Foreseeing from small pieces where a 2-RDM bound needs help: 6 electrons in 6 orbitals of methylglyoxal with its C1–C2 bond stretched to 3.00 Å

Methylglyoxal (C₃H₄O₂, SMILES CC(=O)C=O, with its heavy atoms numbered from the left), with its C1–C2 bond stretched from 1.49 to 3.00 Å. Bond lengths in Å: C2–O3 1.20; C1–H8 1.09. We keep 6 electrons in 6 localized RHF/6-31G* orbitals, and freeze the other 32. Filled in the mean field: 1 = σ(C1–H8), 2 = π(C2–O3), 3 = σ(C1–C2). Empty: 4 = π*(C2–O3), 5 = σ*(C1–C2), 6 = σ*(C1–H8).

H = Σ h_pq E_pq + ½ Σ (pq|rs)(E_pq E_rs − δ_qr E_ps), where E_pq = a_p†a_q + b_p†b_q, and a and b annihilate up and down electrons. Our bounds are for this finite model, defined by these rounded integrals, with h_pq = h_qp, (pq|rs) = (qp|rs) = (rs|pq) and all others zero. Repulsion integrals under 4 were replaced by their mean field. All energies are in millihartree.
h11 = −2190, h22 = −2037, h33 = −2072, h44 = −1745, h55 = −1855, h66 = −1292, h12 = 1, h13 = −23, h14 = −5, h15 = −33, h16 = −95, h23 = 2, h24 = −63, h34 = 8, h35 = 67, h36 = −12, h46 = 6, h56 = −75
(11|11) = 699, (11|22) = 136, (11|33) = 264, (11|44) = 151, (11|55) = 349, (11|66) = 637, (22|22) = 599, (22|33) = 307, (22|44) = 523, (22|55) = 290, (22|66) = 135, (33|33) = 466, (33|44) = 395, (33|55) = 396, (33|66) = 258, (44|44) = 564, (44|55) = 331, (44|66) = 149, (55|55) = 420, (55|66) = 343, (66|66) = 633
(13|13) = 10, (15|15) = 22, (16|16) = 155, (23|23) = 12, (24|24) = 150, (25|25) = 6, (34|34) = 42, (35|35) = 134, (36|36) = 8, (45|45) = 17, (56|56) = 18
(11|13) = −11, (11|14) = 5, (11|15) = −4, (11|16) = 5, (11|24) = 14, (11|34) = −4, (11|35) = 105, (11|36) = 21, (22|13) = 5, (22|15) = 5, (22|16) = 9, (22|24) = −100, (22|35) = −88, (22|36) = −6, (22|56) = 10, (33|13) = 13, (33|15) = 13, (33|16) = 38, (33|24) = 78, (33|35) = −92, (33|36) = −6, (33|56) = 9, (44|13) = 7, (44|15) = 6, (44|16) = 11, (44|24) = 14, (44|35) = −130, (44|36) = −8, (44|56) = 11, (55|13) = 10, (55|15) = 11, (55|16) = 73, (55|24) = 31, (66|13) = −12, (66|14) = 4, (66|15) = −4, (66|16) = −17, (66|24) = 14, (66|35) = 102, (66|36) = 19, (66|56) = −6
(13|15) = 15, (13|16) = 12, (13|36) = 4, (13|56) = 10, (15|16) = 7, (15|36) = 8, (15|56) = 17, (16|35) = 34, (16|36) = −9, (16|56) = −5, (23|25) = −6, (23|34) = 22, (23|45) = −12, (24|35) = −37, (25|34) = −11, (25|45) = 5, (34|45) = −23, (35|36) = 7, (35|56) = −8, (36|56) = 10

We want to raise a lower bound on the energy E of the lowest singlet. In a large molecule, trying every condition would be too slow. Can small pieces of it, as in the method of increments, tell us which to add? The variational 2-RDM (two-electron reduced density matrix) lower bound, or bootstrap, is a semidefinite program. Its unknowns are the one- and two-body moments (expectation values), and it minimizes ⟨H⟩ under conditions that the true state meets. The moments that it finds, the minimizer, need not be those of any state. They can be taken real, and averaged over spin rotations. We start with the sum rules ⟨N⟩ = 6, ⟨E_pq N⟩ = 6⟨E_pq⟩ and ⟨S²⟩ = 0, and with ⟨O†O⟩ ≥ 0 for every O that removes two electrons (the P condition), adds two (Q) or moves one (G). At each step we try several further conditions, and keep the cheapest that gains at least three quarters as much as the best.

For orbital 1, say, α1 = a1†a1, β1 = b1†b1, α1′ = 1 − α1, n1 = E11, m1 = 2 − n1, S1 is its spin, and z1 and s1 project on zero and single occupation. A configuration lists the number of electrons in each orbital. The upper bound comes from a trial state, here the lowest singlet eigenvector, at −8128.324. Its main configurations, with their weights rounded down, are 222000 89.8%, 220020 4.1%, 202200 2.6%, 211110 0.73%, 022002 0.72%, 221010 0.61%. Numbers are computed in floating point unless they are called proved. Proved bounds are rounded outwards. Unproved energies and gains can be off by 1 in their last digit, as we round them so that they add up. Working uses the printed numbers, an expectation value given without working uses the unrounded moments, and a 0 may be a small number rounded.

We group each empty orbital with the filled one with which it has the largest exchange integral (pq|pq), which gives {1,6}, {2,4} and {3,5}. A piece is a few of these groups, with the other orbitals frozen at their mean-field occupations. P, Q and G are exact for two electrons or two holes, so the error starts with pairs of groups. We compare them with the lowest singlet of each such piece that has two to four empty orbitals.
piece | filled orbitals | largest integral that excites both | gap
{1,2,4,6} | σ(C1–H8) and π(C2–O3) | none | 0.030
{1,3,5,6} | σ(C1–H8) and σ(C1–C2) | (16|35) = 34 | 1.215
{2,3,4,5} | π(C2–O3) and σ(C1–C2) | (24|35) = −37 | 4.067
If these errors simply added, the whole bound's would be 5.312.

Step 1. P, Q and G give −8134.664, which leaves a gap of 6.340. We show a few of the moments, rounded, in units of 10⁻⁴. We mostly pick ones that differ a lot from the trial state's, or that a test below depends on.
moment | meaning | trial state | minimizer
m1n5 | holes in σ(C1–H8) times electrons in σ*(C1–C2) | 45 | 205
m1n6 | holes in σ(C1–H8) times electrons in σ*(C1–H8) | 341 | 389
m2n4 | holes in π(C2–O3) times electrons in π*(C2–O3) | 1310 | 1501
m3n4 | holes in σ(C1–C2) times electrons in π*(C2–O3) | 223 | 501
n4n5 | electrons in π*(C2–O3) times electrons in σ*(C1–C2) | 178 | 471
E42² | a pair from π(C2–O3) to π*(C2–O3) | −3356 | −3540
E53² | a pair from σ(C1–C2) to σ*(C1–C2) | −4074 | −4277
Against the trial state, the minimizer changes the terms of H that move no electrons by +6.88. Among the others, it saves most on moving a pair from π(C2–O3) to π*(C2–O3) (−2.76), then a pair from σ(C1–C2) to σ*(C1–C2) (−2.72), then a pair from σ(C1–C2) to π*(C2–O3) (−1.89).
With K = n4 + n5 + n6 electrons excited, ⟨K(K − 1)⟩/⟨K⟩ would be 1 for double excitations alone. It is 1.08 in the trial state and 1.57 in the minimizer, whose excitations come in larger bunches.

To find the numbered tests, we scan thousands of simple inequalities at the minimizer, and pick a few that it breaks, favouring short ones with a large estimated gain.

(1) X = α5 + α6 − α1′ takes integer values, so X(X − 1) ≥ 0.
⟨½X(X − 1)⟩ = ⟨α1′ − α1′α5 − α1′α6 + α5α6⟩ = 105 − 47 − 100 + 16 = −26, which is impossible. The trial state gives 0.

Erdahl's T1 condition is ⟨O†O + OO†⟩ ≥ 0 for any sum O of products of three annihilators. The three-body terms cancel.
(2) This tests the amplitude for moving two electrons from σ(C1–C2) and π*(C2–O3) to π(C2–O3) and σ*(C1–C2) with the T1 operators u = a2b3a4 and v = a2b2a5, writing (u,v) for ⟨u†v + vu†⟩.
(u,u) = ⟨α2β3α4 + α2′β3′α4′⟩ = ⟨α4 + α2′β3′ − α2′α4 − β3′α4⟩ = 403 + 109 − 395 − 134 = −17, which is already impossible
(v,v) = ⟨α2β2α5 + α2′β2′α5′⟩ = ⟨α5 + α2′β2′ − α2′α5 − β2′α5⟩ = 582 + 349 − 84 − 95 = 752
(u,v) = ⟨a5†b2†b3a4⟩ = 155
For O = 5u − v, (O,O) = 25(−17) + 752 − 10(155) = −1223, which is impossible. The trial state gives 55.

T2 is like T1, but for products of a creator followed by two annihilators. Braces limit O to some orbitals. Doublet or quartet limits O to that spin. We can ask that a few orbitals have a positive reduced density matrix, with only the electron numbers and spins that the other orbitals can complete. Its higher moments are new unknowns, shared with any other condition on those orbitals.
A condition's cost is its number of Lagrange multipliers: one for an equation or inequality, and r(r + 1)/2 for each spin block with r rows, which makes 2034 for P, Q and G. Its gain is the rise in the bound when we add it and solve again. Its gain in its piece is defined in the same way, for the piece made of its own orbitals, with the conditions kept so far that lie there.
condition | cost | gain in its piece | gain
T1 on {1,2,4,6} | 220 | 0.016 | 0.210
quartet T2 on {1,2,4,6} | 300 | 0.016 | 0.178
quartet T2 on {1,3,5,6} | 300 | 1.176 | 1.320
quartet T2 on {2,3,4,5} | 300 | 3.806 | 3.604
density matrix of {1,3,5,6} | 860 | 1.215 | 1.664
density matrix of {2,3,4,5} | 860 | 4.067 | 4.165
We keep quartet T2 on {2,3,4,5}, and the gap falls to 2.736.

Step 2.
moment | meaning | trial state | minimizer
z1 | σ(C1–H8) empty | 83 | 97
m1m2 | holes in σ(C1–H8) times holes in π(C2–O3) | 14 | 202
m2n6 | holes in π(C2–O3) times electrons in σ*(C1–H8) | 14 | 195
S1·S5 | spin correlation of σ(C1–H8) and σ*(C1–C2) | 4 | 21
E51E63 | electrons from σ(C1–H8) to σ*(C1–C2) and from σ(C1–C2) to σ*(C1–H8) | −53 | −442
⟨K(K − 1)⟩/⟨K⟩ is 1.39, against 1.08 in the trial state.

The negative eigenvalues of the whole T1 matrix, over spin orbitals, add up to −1295 in those units, with most weight on products of the orbitals 156 (9%), 345 (9%), 126 (8%) and 135 (7%). Those of T2 add up to −5891, led by 3†16 (3%), 5†35 (3%), 5†16 (3%) and 4†24 (3%).

(3) The spin of σ*(C1–C2) can couple to σ(C1–H8) only while that holds one electron, and S1·S5 is −¾ in a singlet and ¼ in a triplet. So S1·S5 ≤ ¼ s1.
⟨¼ s1 − S1·S5⟩ = ¼(20) − 21 = −16, which is impossible. The trial state gives 0.7.

(4) The spin of σ(C1–H8) can't pair fully with σ(C1–C2) and π*(C2–O3) at once. They have spin j ≤ 1, and its product with a spin ½ is at least −(j + 1)/2. So S1·(S3 + S4) ≥ −s1.
⟨s1 + S1·S3 + S1·S4⟩ = 20 + (−15) + (−22) = −17, which is impossible. The trial state gives 8.9.

T2′ extends T2 by letting each of its two squares add its own single annihilators, on any of the same orbitals, to O.
condition | cost | gain in its piece | gain
T1 on {2,3,4,5} | 220 | 0.000 | 0.315
quartet T2 on {1,2,4,6} | 300 | 0.016 | 0.064
density matrix of {1,2,4,6} | 860 | 0.030 | 0.383
density matrix of {1,3,5,6} | 860 | 1.215 | 1.784
density matrix of {2,3,4,5} | 860 | 0.261 | 0.561
T2′ on {1,3,5,6} | 2928 | 1.215 | 1.475
We keep the density matrix of {1,3,5,6}, and the gap falls to 0.952.

Step 3.
moment | meaning | trial state | minimizer
m2n6 | holes in π(C2–O3) times electrons in σ*(C1–H8) | 14 | 165
n4n6 | electrons in π*(C2–O3) times electrons in σ*(C1–H8) | 14 | 166
S2·S6 | spin correlation of π(C2–O3) and σ*(C1–H8) | 0 | −7
E53 | an electron from σ(C1–C2) to σ*(C1–C2) | 904 | 909
E53² | a pair from σ(C1–C2) to σ*(C1–C2) | −4074 | −4127

(5) This tests the amplitude for moving an electron from σ*(C1–C2) to σ*(C1–H8) with the T1 operators u = a1a2a6, v = a2a3a5 and w = a1a2a5.
(u,u) = ⟨α1α2α6 + α1′α2′α6′⟩ = ⟨α6 + α1′α2′ − α1′α6 − α2′α6⟩ = 97 + 39 − 91 − 44 = 1
(v,v) = ⟨α2α3α5 + α2′α3′α5′⟩ = ⟨α5 + α2′α3′ − α2′α5 − α3′α5⟩ = 545 + 28 − 40 − 524 = 9
(w,w) = ⟨α1α2α5 + α1′α2′α5′⟩ = ⟨α5 + α1′α2′ − α1′α5 − α2′α5⟩ = 545 + 39 − 13 − 40 = 531
(u,v) = ⟨−a1†a6†a5a3⟩ = 2
(u,w) = ⟨a6†a5 − a6†a5α1′ − a6†a5α2′⟩ = 49 − 8 − (−3) = 44
(v,w) = ⟨a3†a1α2′ − a3†a1α5⟩ = −14 − (−9) = −5
For O = 15u − 4v − w, (O,O) = 225(1) + 16(9) + 531 − 120(2) − 30(44) + 8(−5) = −700, which is impossible. The trial state gives 386.

condition | cost | gain in its piece | gain
T1 on {1,2,4,6} | 220 | 0.016 | 0.005
T1 on {2,3,4,5} | 220 | 0.000 | 0.068
quartet T2 on {1,2,4,6} | 300 | 0.016 | 0.008
quartet T2 on {1,3,5,6} | 300 | 0.000 | 0.000
T2′ on {1,3,5,6} | 2928 | 0.000 | 0.000
T2′ on {2,3,4,5} | 2928 | 0.254 | 0.246
The last addition has cut the gain of T2′ on {1,3,5,6} from 1.475 to 0.000. We keep T2′ on {2,3,4,5}, and the gap falls to 0.706.

At three of the three steps, a condition with the largest gain in its piece also gained most in the whole. But at one of those steps it shared that largest gain with one that did worse in the whole. These three additions cost 4088. Leaving out each addition in turn would lose 0.000, 1.547 and 0.246. So quartet T2 on {2,3,4,5} could now be dropped. For comparison, P, Q and G would leave 0.877 with all of T1 at a cost of 2695, or 0.073 with all of T2′ at a cost of 30201.

For the conditions that we kept, the Lagrange multipliers write H as a constant plus terms with nonnegative expectation values (a sum-of-squares certificate, too long to print). Rounding them and the trial state, checking in exact arithmetic and rounding the result outwards proves −8129.031 ≤ E ≤ −8128.324.
Evaluating the certificate in the trial state shows where the remaining gap is, rounded so as to add up: 0.039 in P, 0.033 in Q, 0.465 in G, 0.003 in quartet T2 on {2,3,4,5}, 0.046 in the density matrix of {1,3,5,6} and 0.120 in T2′ on {2,3,4,5}.